The lowest band of a two-dimensional electron in a reversing magnetic field

H = −∂²/∂x² + (−i∂/∂y − A(x))² acts in the continuum plane. The field B = A′ is 2 for x < 0, −2 for 0 < x < 1 and 1 for x > 1, and A(0) = 0. Enclose E, the bottom of the spectrum.

Bounds are rounded outwards (lower ones down, upper ones up), and the least values of G and the parabolas' minima are rounded down. Gaps come from the printed numbers.

Here A = 2x, −2x and x − 3 in turn. For ψ = e^(iky)f(x), the potential for f is (A − k)², with lowest level E(k). The commutator of the two velocities gives H ≥ B ≥ −2. Keeping some kinetic energy, H ≥ −0.8775∂²/∂x² + 0.35B, a potential with steps 0.7, −0.7 and 0.35 whose spectrum starts above 0.205.

From above, take f = 8 + 2x − x² on −2 < x < 4, and 0 elsewhere.
x | ∫f² | ∫f′² | ∫Af² | ∫A²f²
−2 to 0 | 272/5 | 104/3 | −928/15 | 11264/105
0 to 1 | 376/5 | 4/3 | −1171/15 | 11092/105
1 to 4 | 648/5 | 36 | −1377/10 | 6966/35
The best k is ⟨A⟩ ≈ −1.0711, with energy 0.2778 + 1.5893 − 1.1473, so E ≤ 0.720.

At k = −1.1, for any continuous F, expanding ∫(f′ + Ff)² ≥ 0 bounds E(k) by the least of G = F′ − F² + (A + 1.1)².
x | F | G | least
below −0.5 | −0.04 + 1.2x | 2.4084 + 4.496x + 2.56x² | 0.434
−0.5 to −0.25 | −0.22 + 0.84x | 2.0016 + 4.7696x + 3.2944x² | 0.440
−0.25 to 0 | −0.36 + 0.28x | 1.3604 + 4.6016x + 3.9216x² | 0.455
0 to 0.25 | −0.36 + 0.2x | 1.2804 − 4.256x + 3.96x² | 0.463
0.25 to 0.5 | −0.43 + 0.48x | 1.5051 − 3.9872x + 3.7696x² | 0.453
0.5 to 0.75 | −0.43 + 0.48x | 1.5051 − 3.9872x + 3.7696x² | 0.450
0.75 to 1 | −0.28 + 0.28x | 1.4116 − 4.2432x + 3.9216x² | 0.435
1 to 1.25 | −0.04 + 0.04x | 3.6484 − 3.7968x + 0.9984x² | 0.462
1.25 to 1.5 | −0.34 + 0.28x | 3.7744 − 3.6096x + 0.9216x² | 0.433
1.5 to 1.75 | −0.64 + 0.48x | 3.6804 − 3.1856x + 0.7696x² | 0.462
1.75 to 2 | −0.78 + 0.56x | 3.5616 − 2.9264x + 0.6864x² | 0.454
2 to 2.25 | −0.78 + 0.56x | 3.5616 − 2.9264x + 0.6864x² | 0.442
2.25 to 2.5 | −0.78 + 0.56x | 3.5616 − 2.9264x + 0.6864x² | 0.452
2.5 to 2.75 | −0.58 + 0.48x | 3.7536 − 3.2432x + 0.7696x² | 0.455
2.75 to 3 | −0.03 + 0.28x | 3.8891 − 3.7832x + 0.9216x² | 0.454
above 3 | −2.19 + x | −0.1861 + 0.58x | 1.553
So E(−1.1) ≥ 0.433, against an uncertified estimate of 0.635.

Outside −6 ≤ k ≤ 4, |A − k| ≥ 4 for 0 ≤ x ≤ 1. Any zero of A − k then has 2.5 magnetic lengths of uniform field on each side. Cut out with Neumann ends, that oscillator starts above 0.98|B|, and the potential is higher everywhere else, so E(k) ≥ 0.98. In between, E(k) − k² is a minimum of functions linear in k, so it's concave and lies above its chords. Fine step potentials bound E(k) at each node:
k | E(k) ≥ | parabola below E back to the last node (rounded) | its minimum
−6 | 1.999 | – | –
−4.5 | 1.999 | k² + 10.5000k + 28.9990 | 1.436 at −5.25
−3 | 1.988 | k² + 7.4927k + 15.4660 | 1.430 at −3.75
−1.7 | 0.883 | k² + 3.8500k + 4.5380 | 0.832 at −1.93
−1.2 | 0.641 | k² + 2.4160k + 2.1002 | 0.640 at −1.21
−1 | 0.642 | k² + 2.2050k + 1.8470 | 0.631 at −1.10
−0.7 | 0.732 | k² + 2.0000k + 1.6420 | 0.642 at −1
−0.1 | 0.966 | k² + 1.1900k + 1.0750 | 0.720 at −0.60
1 | 0.999 | k² − 0.8700k + 0.8690 | 0.679 at 0.44
1.7 | 0.999 | k² − 2.7000k + 2.6990 | 0.876 at 1.35
2.5 | 0.999 | k² − 4.2000k + 5.2490 | 0.839 at 2.10
3.2 | 0.999 | k² − 5.7000k + 8.9990 | 0.876 at 2.85
4 | 0.999 | k² − 7.2000k + 13.7990 | 0.839 at 3.60
The weakest stretch, −1.2 to −1, gives E ≥ 0.631.

Finite elements at k = −1.107 give E ≤ 0.63546. Adding nodes where the bound is weakest, with each E(k) bounded to five places:
nodes | weakest k | lower | gap/max abs(B) | seconds
2 | −0.95 | −24 | 12 | 0.8
4 | −3.36 | −5.0 | 2.8 | 1
7 | −0.09 | −0.19 | 0.41 | 2
11 | −0.73 | 0.569 | 0.033 | 3
16 | −1.11 | 0.63532 | 7.0e-5 | 5
With 16 nodes, the parabolas stay above the unrounded upper bound outside [−1.12, −1.08], so any minimizing k lies there.

At k = −1.107, ⟨x⟩ ≈ 1.11, ⟨(A − k)²⟩ ≈ 0.360 and E″ ≈ 1.3, and the regions hold 0.1454, 0.3036 and 0.5510 of the state (uncertified). The band dips at least 0.364 below the bulk Landau level 1.